Frustrating spins 1/2 and 7/2 on an edge-capped square

Sites 1, 2, 5 have spin s = 1/2; sites 3, 4 have spin s = 7/2. H = Σ J Sᵢ·Sⱼ over 6 bonds:
J = 3 on 1–4, 2–3
J = 1 on 1–5, 2–5
J = x on 1–2, 3–4
As x rises from 0, bound the first point x* at which the ground state's total spin changes.

Bounds are rounded outwards (lower ones down, upper ones up), and the intercepts and slopes of the states' lines are rounded up. Percentages come from the printed bounds.

Write H = A + xB. For x ≤ 0, Lieb–Mattis applies to the sublattices {1,2} and {3,4,5}, of spins 2×1/2 = 1 and 2×7/2 + 1/2 = 15/2, so S = 13/2. Let E be the lowest energy with S = 13/2, and F that of the other 8 sectors. Certified diagonalization (<0.1 s) gives, at x = 0:
S | multiplets | energy ≥ | slope ⟨B⟩ ≤
5/2 | 8 | −13.656 | −11.440
7/2 | 8 | −13.721 | −7.570
9/2 | 8 | −13.786 | −2.435
11/2 | 8 | −13.851 | 3.958
13/2 | 7 | −13.916 | 11.605
15/2 | 4 | −1.479 | 12.501
17/2 | 1 | 10.999 | 12.501
The 2 sectors left out have energy ≥ −13.590.

Split B into solvable pieces:
  S₁·S₂ ≥ −(1/2)×(1/2 + 1) = −0.75
  S₃·S₄ ≥ −(7/2)×(7/2 + 1) = −15.75
So B ≥ −0.75 − 15.75 = −16.5. By Weyl, F ≥ −13.851 − 16.5x while E's state at x = 0 gives E ≤ −13.915 + 11.605x, so x* ≥ 0.064/28.105 ≥ 0.00227.

E and F are concave, so they lie above their chords and below their states' lines ⟨A⟩ + x⟨B⟩. The spin holds while one of E's lines is under F's chords, and has changed once one of F's lines is under E's chords. A coarse scan first finds the spin changed at x = 0.5, so start there.
x = 0.5: E ≥ −8.3 with line −13.66 + 10.723x, and F ≥ −21.221 (S = 1/2) with line −13.514 − 15.412x.
  −13.915 + 11.605x minus F's chord is −0.064 at 0 and 13.1085 at 0.5, so x* ≥ 0.5×0.064/13.1725 ≥ 0.0024.
  S = 11/2's line from x = 0, −13.85 + 3.958x, minus E's chord is 0.066 at 0 and −3.571 at 0.5, so x* ≤ 0.5×0.066/3.637 ≤ 0.0091.
x = 0.005: E ≥ −13.8572 with line −13.9151 + 11.599x, and F ≥ −13.8306 (S = 11/2) with line −13.8502 + 3.9503x.
  [0, 0.005] is safe: at worst, at 0.005, −13.857 < −13.831.
  −13.9151 + 11.599x minus F's chord is −0.026505 at 0.005 and 13.1054 at 0.5, so x* ≥ 0.005 + 0.495×0.026505/13.131905 ≥ 0.0059.
  −13.8502 + 3.9503x minus E's chord is 0.0267515 at 0.005 and −3.57505 at 0.5, so x* ≤ 0.005 + 0.495×0.0267515/3.6018015 ≤ 0.0087.
x = 0.01: E ≥ −13.7993 with line −13.9151 + 11.5935x, and F ≥ −13.8109 (S = 11/2) with line −13.8502 + 3.9428x.
  −13.9151 + 11.5935x minus F's chord is −0.0265325 at 0.005 and 0.011735 at 0.01, so x* ≥ 0.005 + 0.005×0.0265325/0.0382675 ≥ 0.008466.
  −13.8502 + 3.9428x minus E's chord is 0.026714 at 0.005 and −0.011472 at 0.01, so x* ≤ 0.005 + 0.005×0.026714/0.038186 ≤ 0.008498.

So 0.008466 ≤ x* ≤ 0.008498. The width is 0.38% of the lower end, and Weyl's bound reached 27% of that end. To first order in x, S = 11/2 would cross at (−13.851 + 13.916)/(11.605 − 3.958) ≈ 0.00850. Classical spins start to cant near 0.00956. Further diagonalization finds a ground state with S = 11/2 at x = 0.00852; S = 1/2 at x = 0.5, 1, 1.5, 2, 3, 5 and 10.